Testing a trial state with one node for a quadratic-plus-cubic potential on the half-line

(a) A particle on the half-line x > 0, with ψ(0) = 0, has H = −d²/dx² + V with V = 2x³ + x²/4 (ħ²/2m = 1). E₀ < E₁ < … are its levels. Writing ψ = xf(x) makes f a radial function in 3 dimensions, with ∇²f = f″ + 2f′/x and weight x². The state f = (x − 5/6)φ with φ = e^(−2x) has as many nodes as the eigenfunction of E₁, and mean energy C. Prove or refute the claim E₁ ≤ C.
(b) As in (a), with V = 2x³ + x²/2.

Bounds are rounded outwards (lower ones down, upper ones up), and C is rounded towards E₁. Gaps and percentages come from the rounded numbers as printed.

(a) The variational principle covers the trial state only if it is orthogonal to the exact lowest state. Here f′/φ = 8/3 − 2x. Averaging over the normalized φ², ⟨xⁿ⁺¹⟩/⟨xⁿ⟩ = (n + 3)/4, so ⟨x⟩ = 3/4, ⟨x²⟩ = 3/4, ⟨x³⟩ = 15/16, ⟨x⁴⟩ = 45/32 and ⟨x⁵⟩ = 315/128. Then
  norm = ⟨x² − 5x/3 + 25/36⟩ = 3/4 − 5/4 + 25/36 = 7/36
  kinetic = ⟨4x² − 32x/3 + 64/9⟩ = 3 − 8 + 64/9 = 19/9
  potential = ⟨2x⁵ − 37x⁴/12 + 35x³/36 + 25x²/144⟩ = 315/64 − 555/128 + 175/192 + 25/192 = 625/384
so C = (19/9 + 625/384)/(7/36) = 4307/224 > 19.22.

Let ξ = P exp(−∫W dx) have one node in x > 0. States that vanish at ξ's node form a subspace of codimension one, on which Barta's argument works on each side, so E₁ ≥ inf U with U = Hξ/ξ = V + div W − W² + (2WP′ − ∇²P)/P and div W = W′ + 2W/x. W is chosen to cancel the pole, and primes mean d/dx. Take P = x − 22/25 and W = 5x/2 − 117/110. Then
  2WP′ − ∇²P = 5x − 117/55 − 2/x = (5 + 25/(11x))(x − 22/25)
  V + div W − W² = 2x³ − 6x² + 117x/22 + 77061/12100 − 117/(55x)
  U = 2x³ − 6x² + 117x/22 + 137561/12100 + 8/(55x)
  x(U − 379/30) = 2x⁴ − 6x³ + 117x²/22 − 45907x/36300 + 8/55 = 2(x² − 3x/2 + 1/5)² + (1/55)(x − 9/5)² + 29x/36300 + 9/1375 ≥ 0
so E₁ ≥ 379/30 > 12.63.

A second Ritz value is always an upper bound. Take φ = x² e^(−4x) and the orthogonal χ = (x − 7/8)φ. Matrix elements are taken as (g, Hh) = ∫(g′h′ + Vgh). Averaging over the normalized φ², ⟨xⁿ⁺¹⟩/⟨xⁿ⟩ = (n + 7)/8, so ⟨1/x²⟩ = 32/15, ⟨1/x⟩ = 4/3, ⟨x⟩ = 7/8, ⟨x²⟩ = 7/8, ⟨x³⟩ = 63/64, ⟨x⁴⟩ = 315/256 and ⟨x⁵⟩ = 3465/2048. Then
  (φ, Hφ) = ⟨2x³ + x²/4 + 16 − 16/x + 4/x²⟩ = 63/32 + 7/32 + 16 − 64/3 + 128/15 = 431/80
  (φ, Hχ) = ⟨2x⁴ − 3x³/2 − 7x²/32 + 16x − 34 + 20/x − 7/(2x²)⟩ = 315/128 − 189/128 − 49/256 + 14 − 34 + 80/3 − 112/15 = −9/1280
  (χ, Hχ) = ⟨2x⁵ − 13x⁴/4 + 35x³/32 + 4145x²/256 − 52x + 225/4 − 91/(4x) + 49/(16x²)⟩ = 3465/1024 − 4095/1024 + 2205/2048 + 29015/2048 − 91/2 + 225/4 − 91/3 + 98/15 = 2021/1280
  ‖χ‖² = ⟨x² − 7x/4 + 49/64⟩ = 7/8 − 49/32 + 49/64 = 7/64
The Ritz values solve (E − 431/80)(E − 2021/140) = 81/179200, so E₀ ≤ 11101/1120 − √((5067/1120)² + 81/179200) < 5.39 and E₁ ≤ 11101/1120 + √((5067/1120)² + 81/179200) < 14.44. That is less than C, so the claim is true here.

So 12.63 ≤ E₁ ≤ 14.44, a gap of 22% of the spacing E₁ − E₀ (8.21). Numerically (uncertified) E₁ ≈ 12.965. On the same scale the lower bound misses it by 4.1%, and the upper by 18%.

(b) Here f′/φ = 8/3 − 2x. Averaging over the normalized φ², ⟨xⁿ⁺¹⟩/⟨xⁿ⟩ = (n + 3)/4, so ⟨x⟩ = 3/4, ⟨x²⟩ = 3/4, ⟨x³⟩ = 15/16, ⟨x⁴⟩ = 45/32 and ⟨x⁵⟩ = 315/128. Then
  norm = ⟨x² − 5x/3 + 25/36⟩ = 3/4 − 5/4 + 25/36 = 7/36
  kinetic = ⟨4x² − 32x/3 + 64/9⟩ = 3 − 8 + 64/9 = 19/9
  potential = ⟨2x⁵ − 17x⁴/6 + 5x³/9 + 25x²/72⟩ = 315/64 − 255/64 + 25/48 + 25/96 = 55/32
so C = (19/9 + 55/32)/(7/36) = 1103/56 > 19.69.

The harmonic potential V₀ = 4x² has levels eₙ = 2(4n + 3). Since
  V − V₀ + 13/8 = 2x³ − 7x²/2 + 13/8 = (x − 7/6)²(2x + 7/6) + 1/27 ≥ 0
min–max gives E₁ ≥ 14 − 13/8 = 99/8.

Take φ = x² e^(−4x) and the orthogonal χ = (x − 7/8)φ. Averaging over the normalized φ², ⟨xⁿ⁺¹⟩/⟨xⁿ⟩ = (n + 7)/8, so ⟨1/x²⟩ = 32/15, ⟨1/x⟩ = 4/3, ⟨x⟩ = 7/8, ⟨x²⟩ = 7/8, ⟨x³⟩ = 63/64, ⟨x⁴⟩ = 315/256 and ⟨x⁵⟩ = 3465/2048. Then
  (φ, Hφ) = ⟨2x³ + x²/2 + 16 − 16/x + 4/x²⟩ = 63/32 + 7/16 + 16 − 64/3 + 128/15 = 897/160
  (φ, Hχ) = ⟨2x⁴ − 5x³/4 − 7x²/16 + 16x − 34 + 20/x − 7/(2x²)⟩ = 315/128 − 315/256 − 49/128 + 14 − 34 + 80/3 − 112/15 = 61/1280
  (χ, Hχ) = ⟨2x⁵ − 3x⁴ + 21x³/32 + 2097x²/128 − 52x + 225/4 − 91/(4x) + 49/(16x²)⟩ = 3465/1024 − 945/256 + 1323/2048 + 14679/1024 − 91/2 + 225/4 − 91/3 + 98/15 = 16623/10240
  ‖χ‖² = ⟨x² − 7x/4 + 49/64⟩ = 7/8 − 49/32 + 49/64 = 7/64
The Ritz values solve (E − 897/160)(E − 16623/1120) = 3721/179200, so E₀ ≤ 11451/1120 − √((1293/280)² + 3721/179200) < 5.61 and E₁ ≤ 11451/1120 + √((1293/280)² + 3721/179200) < 14.85. That is less than C, so the claim is true here.

So 12.37 ≤ E₁ ≤ 14.85, a gap of 30% of the spacing E₁ − E₀ (8.40). Numerically (uncertified) E₁ ≈ 13.357. On the same scale the lower bound misses it by 12%, and the upper by 18%.